A moment hierarchy for spins 1 on a pair of 7-rings joined by one bond

All 14 sites have spin s = 1. H = Σ J Sᵢ·Sⱼ over 15 bonds:
J = 1 on 1–2, 1–7, 3–4, 4–5, 5–6, 8–9, 8–14, 10–11, 11–12, 12–13
J = −1 on 1–8, 2–3, 6–7, 9–10, 13–14
It has 4,782,969 states and 8 site symmetries. Enclose its ground-state energy E₀.

Bounds are rounded outwards (lower ones down, upper ones up). Gaps and percentages come from the printed bounds.

Luttinger–Tisza. As a matrix, J + diag(μ) ⪰ 0 for μ = 2.81 on {1,8} and 1.81 on {2…7,9…14}. Then H + ½Σ μSᵢ² is a sum of squares, and E₀ ≥ −½Σ μ s(s+1) = −½(2×2.81×2 + 12×1.81×2) ≥ −27.340. With s² instead, unentangled states have ⟨H⟩ ≥ −13.670.

Or split H into solvable pieces and their symmetry images, and add up the minima. S(A) sums the spins on the sites A:
  S₁·S(2,7) ≥ −1×(2 + 1) = −3; likewise S₈·S(9,14)
  0.5 S₄·S(3,5) ≥ −0.5×1×(2 + 1) = −1.5; likewise S₅·S(4,6), S₁₁·S(10,12) and S₁₂·S(11,13)
  −S₁·S₈ ≥ −1×1 = −1
  −S₂·S₃ ≥ −1×1 = −1; likewise S₆·S₇, S₉·S₁₀ and S₁₃·S₁₄
  0.5 S₃·S₄ ≥ −0.5×1×(1 + 1) = −1; likewise S₅·S₆, S₁₀·S₁₁ and S₁₂·S₁₃
Pairs in several pieces get their full J: 2×0.5 = 1 on 3–4, 4–5 (and pairs equivalent by symmetry). So E₀ ≥ −2×3 − 4×1.5 − 1 − 4×1 − 4×1 = −21. Luttinger–Tisza's optimum would make −S₁·S₈ ≈ −2.0, below its minimum.

From above, couple spins of sizes a and b to c (a ⊗ b → c), step by step. In a coupled state Sᵢ acts as gᵢS(A) (projection theorem), with g = 1 at first. Joining A to B adds the energy K times the product S(A)·S(B), where K = Σ J gᵢgⱼ over the bonds between them:
  Align S(2,7) to 2: g = 1/2.
  Align S(4,6) to 2: g = 1/2.
  Align S(9,14) to 2: g = 1/2.
  Align S(10,12) to 2: g = 1/2.
  Align S(11,13) to 2: g = 1/2.
  S₈ with S(9,14), 1 ⊗ 2 → 1: product (2 − 2 − 6)/2 = −3, K = 2×1×(1/2) = 1, energy −3; g scales by (2 − 3)/2 = −1/2 and 3/2.
  S(2,7) with S(8,9,14), 2 ⊗ 1 → 3: product (12 − 6 − 2)/2 = 2, K = 0, energy 0; g scales by (6 + 2)/12 = 2/3 and 1/3.
  S(10,12) with S(11,13), 2 ⊗ 2 → 0: product (0 − 6 − 6)/2 = −6, K = 3×1×(1/2)×(1/2) = 0.75, energy −4.5.
  S₁ with S(2,7,8,9,14), 1 ⊗ 3 → 2: product (6 − 2 − 12)/2 = −4, K = 2×1×(1/3) − 1×(−1/6) = 5/6, energy −10/3; g scales by (2 − 4)/6 = −1/3 and 4/3.
  S(4,6) with S₅, 2 ⊗ 1 → 1: product (2 − 6 − 2)/2 = −3, K = 2×1×(1/2) = 1, energy −3; g scales by (6 − 3)/2 = 3/2 and −1/2.
  S₃ with S(4,5,6), 1 ⊗ 1 → 1: product (2 − 2 − 2)/2 = −1, K = 1×(3/4) = 0.75, energy −0.75; g scales by 1/2 and 1/2.
  S(1,2,7,8,9,14) with S(3,4,5,6), 2 ⊗ 1 → 3: product (12 − 6 − 2)/2 = 2, K = −1×(4/9)×(1/2) − 1×(3/8)×(4/9) = −7/18, energy −7/9.
So E₀ ≤ −2×3 − 4.5 − 10/3 − 0.75 − 7/9 = −553/36, with S = 3 carried by S(1…9,14).

Matrix-product states of spin 2 keeping 10, 30 and 100 multiplets (1 s) certify E₀ ≤ −17.475, −17.488 and −17.488. From below, minimize ⟨H⟩ over moments that obey ⟨O†O⟩ ≥ 0 for O in a growing span of operators, and two commutator conditions that any ground state meets. Quadratics are Sᵢ·Sⱼ, Sᵢ×Sⱼ and the symmetric traceless tensors SᵢᵃSⱼᵇ (also with i = j). Gaps are relative to the best trial energy, −17.488:
  the identity and the 14 spins, which is Luttinger–Tisza with the best μ (22 moments, <0.1 s): E₀ ≥ −27.228, gap 56%
  + quadratics on the 15 bonds (144 moments, <0.1 s): E₀ ≥ −18.510, gap 5.8%
  + quadratics on 33 pairs within distance 2 (346 moments, 0.2 s): E₀ ≥ −18.172, gap 3.9%
  + quadratics on all 91 pairs (704 moments, 0.8 s): E₀ ≥ −17.895, gap 2.3%
  + ⟨[H, Sᵢ·Sⱼ×Sₖ]⟩ = 0 (704 moments, 0.6 s): E₀ ≥ −17.867, gap 2.2%
  + ⟨[O†, [H, O]]⟩ ≥ 0 (704 moments, 2 s): E₀ ≥ −17.848, gap 2.1%
  + Sᵢ(Sⱼ·Sₖ) and Sᵢ·Sⱼ×Sₖ on connected sites (1289 moments, 3 s): E₀ ≥ −17.669, gap 1.0%
So −1.2621 ≤ E₀/14 ≤ −1.2491. Entanglement gains at least −13.67 + 17.488 = 3.818, and the enclosure's width, 0.181, is 4.7% of that.

The quadratics gain 9.333 in reaching −17.895. That bound falls to −18.817 (10% of the gain lost) without Sᵢ·Sⱼ, falls to −22.178 (46% of the gain lost) without Sᵢ×Sⱼ and falls to −17.911 (under 1% of the gain lost) without the tensors.

Uncertified mean ⟨Sᵢ·Sⱼ⟩ in the last relaxation (trial state in brackets), for 39 of the 91 pairs:
  distance 1: −1.347 (−1.292) on 4 pairs like 1–2, 0.787 (0.777) on 1–8, 0.742 (0.709) on 4 pairs like 2–3, −1.551 (−1.640) on 4 pairs like 3–4, −1.162 (−1.075) on 2 pairs like 4–5
  distance 2: −0.489 (−0.361) on 4 pairs like 1–3, −0.821 (−0.768) on 4 pairs like 1–9
  distance 3: 0.217 (0.221) on 4 pairs like 1–4
  distance 4: 0.157 (0.156) on 4 pairs like 1–11
  distance 5: −0.150 (−0.142) on 8 pairs like 2–11
The pieces' gap of 20% arises as the trial state's unrounded correlations give S₁·S(2,7) ≈ −2.58 against −3, 0.5 S₄·S(3,5) ≈ −1.36 against −1.5, −S₁·S₈ ≈ −0.78 against −1, −S₂·S₃ ≈ −0.71 against −1 and 0.5 S₃·S₄ ≈ −0.82 against −1.

With ⟨H⟩ at most the trial energy, quadratics and commutators certify that in any ground state ⟨Sᵢ·Sⱼ⟩ on 1–8 is in [0.329, 0.932], out of [−2, 1]. Likewise 2.4 ≤ S(S+1) ≤ 22, so the total spin is between 2 and 4.